Flux 0 or π in the Hubbard model with exchange on the three-leg ladder

Spin-½ electrons move on an infinite one-dimensional lattice with sites A, B and C in each cell. Each cell's bonds, with the far end's cell offset in brackets, are of three types:
  α (legs): A–A(1), C–C(1), with t = 1, J = 0.4
  β (legs): B–B(1), with t = 1, J = 0.4
  γ (rungs): A–B, B–C, with t = 1.5, J = 0.9
Coordination numbers are 3 for A and C, and 4 for B.

  H = Σ_bonds [−t T_ij + J S_i·S_j] + Σ_sites U d_i,

with T_ij = Σ_σ (c†_iσ c_jσ + h.c.), n_i = n_i↑ + n_i↓, d_i = n_i↑ n_i↓ and S_i the spin at i. Here U = 1. In a second model t has the opposite sign on B–B(1), in every cell. Which has the lower ground-state energy per site e, at n = 1/6, 1/3, 2/3, 5/6 and 1 electrons per site?

Bounds are rounded outwards (lower ones down, upper ones up), and a tiny safety margin can shift even round values. Gaps come from the printed numbers.

Only the product of signs around a ring matters. The mean diagonal element of the k-th power of the matrix −t_ij sums closed walks of k steps. For k = 2 to 6 it is 5, 0, 55.5, 0 and 755.75 in the first model, and 5, 0, 31.5, 0 and 215.75 in the second, so rings of four sites tell them apart.

Lower bounds come from Anderson's argument. In a symmetry-averaged state equivalent terms have equal means, so one cell of H − μ Σ n_i has the same mean as any cluster operator h with the same total coefficient for each type of term. That mean is at least the lowest level of h over all particle numbers. The equivalent sites are A ~ C. In the second model the symmetries may change signs of c, so within a type a hopping on a reversed bond counts with a minus sign. The coefficients are optimized on the sites A0 B0 A1 B1, and then on A0 B0 C0 A1 B1 C1 B2, there with T_ij and S_i·S_j allowed on further pairs, in 1 s a point. Sites are named by position, so B1 is site B of cell 1. Upper bounds are from matrix-product states of bond dimension up to 56. The gap between the two is given relative to the energy that the upper bound gains over uncorrelated sites, filled at random so as to minimize just the on-site terms. These have energy 0.

For the first model at n = 2/3, with sites numbered from 1 as listed, the coefficients on four sites, at μ = −0.27, round to
  h = −2 T_13 − T_24 − 3(T_12 + T_34)/2 + 0.8 S_1·S_3 + 0.4 S_2·S_4 + 1.8(S_1·S_2 + S_3·S_4)/2 + 2(d_1 + d_3)/2 + (d_2 + d_4)/2 + 0.54(n_1 + n_3)/2 + 0.27(n_2 + n_4)/2.
With 0, 1, 2, … electrons the lowest levels are about 0.00, −2.86, −5.817, −5.65, −5.817, −4.61, −3.76, 0.46, 4.62. The proved minimum gives e ≥ [−5.8174 − 0.27 × 2]/3 ≥ −2.120.

For the second, the coefficients on four sites, at μ = −2.76, round to
  h = −2 T_13 + T_24 − 3(T_12 + T_34)/2 + 0.8 S_1·S_3 + 0.4 S_2·S_4 + 1.8(S_1·S_2 + S_3·S_4)/2 + 2(d_1 + d_3)/2 + (d_2 + d_4)/2 + 5.52(n_1 + n_3)/2 + 2.76(n_2 + n_4)/2.
The levels are about 0.00, −0.13, −0.398, −0.374, −0.400, 3.47, 7.25, 13.38, 19.56. The proved minimum gives e ≥ [−0.3996 − 2.76 × 2]/3 ≥ −1.974.

The table's other lower bounds, including all those on 7 sites, come from separate certificates that are not shown. Unless stated otherwise, what follows uses the better lower bound in each row.
n | model | lower bound, 4 sites | lower bound, 7 sites | upper bound | gap
1/6 | first | −0.701 | −0.695 | −0.657 | 5.8%
1/6 | second | −0.507 | −0.497 | −0.478 | 4.0%
1/3 | first | −1.402 | −1.261 | −1.140 | 11%
1/3 | second | −1.013 | −0.984 | −0.920 | 7.0%
2/3 | first | −2.120 | −1.902 | −1.635 | 16%
2/3 | second | −1.974 | −1.780 | −1.677 | 6.1%
5/6 | first | −2.165 | −2.039 | −1.696 | 20%
5/6 | second | −2.434 | −2.091 | −1.931 | 8.3%
1 | first | −2.203 | −2.046 | −1.752 | 17%
1 | second | −2.805 | −2.374 | −1.991 | 19%

The second energy minus the first lies, at
  n = 1/6: between −0.497 + 0.657 = 0.16 and −0.478 + 0.695 = 0.217, so the first model is lower.
  n = 1/3: between −0.984 + 1.140 = 0.156 and −0.920 + 1.261 = 0.341, so the first model is lower.
  n = 2/3: between −1.780 + 1.635 = −0.145 and −1.677 + 1.902 = 0.225, so these bounds do not decide. The trial energies differ by −0.042.
  n = 5/6: between −2.091 + 1.696 = −0.395 and −1.931 + 2.039 = 0.108, so these bounds do not decide. The trial energies differ by −0.235.
  n = 1: between −2.374 + 1.752 = −0.622 and −1.991 + 2.046 = 0.055, so these bounds do not decide. The trial energies differ by −0.239.
The 4-site bounds already decide n = 1/6 and 1/3.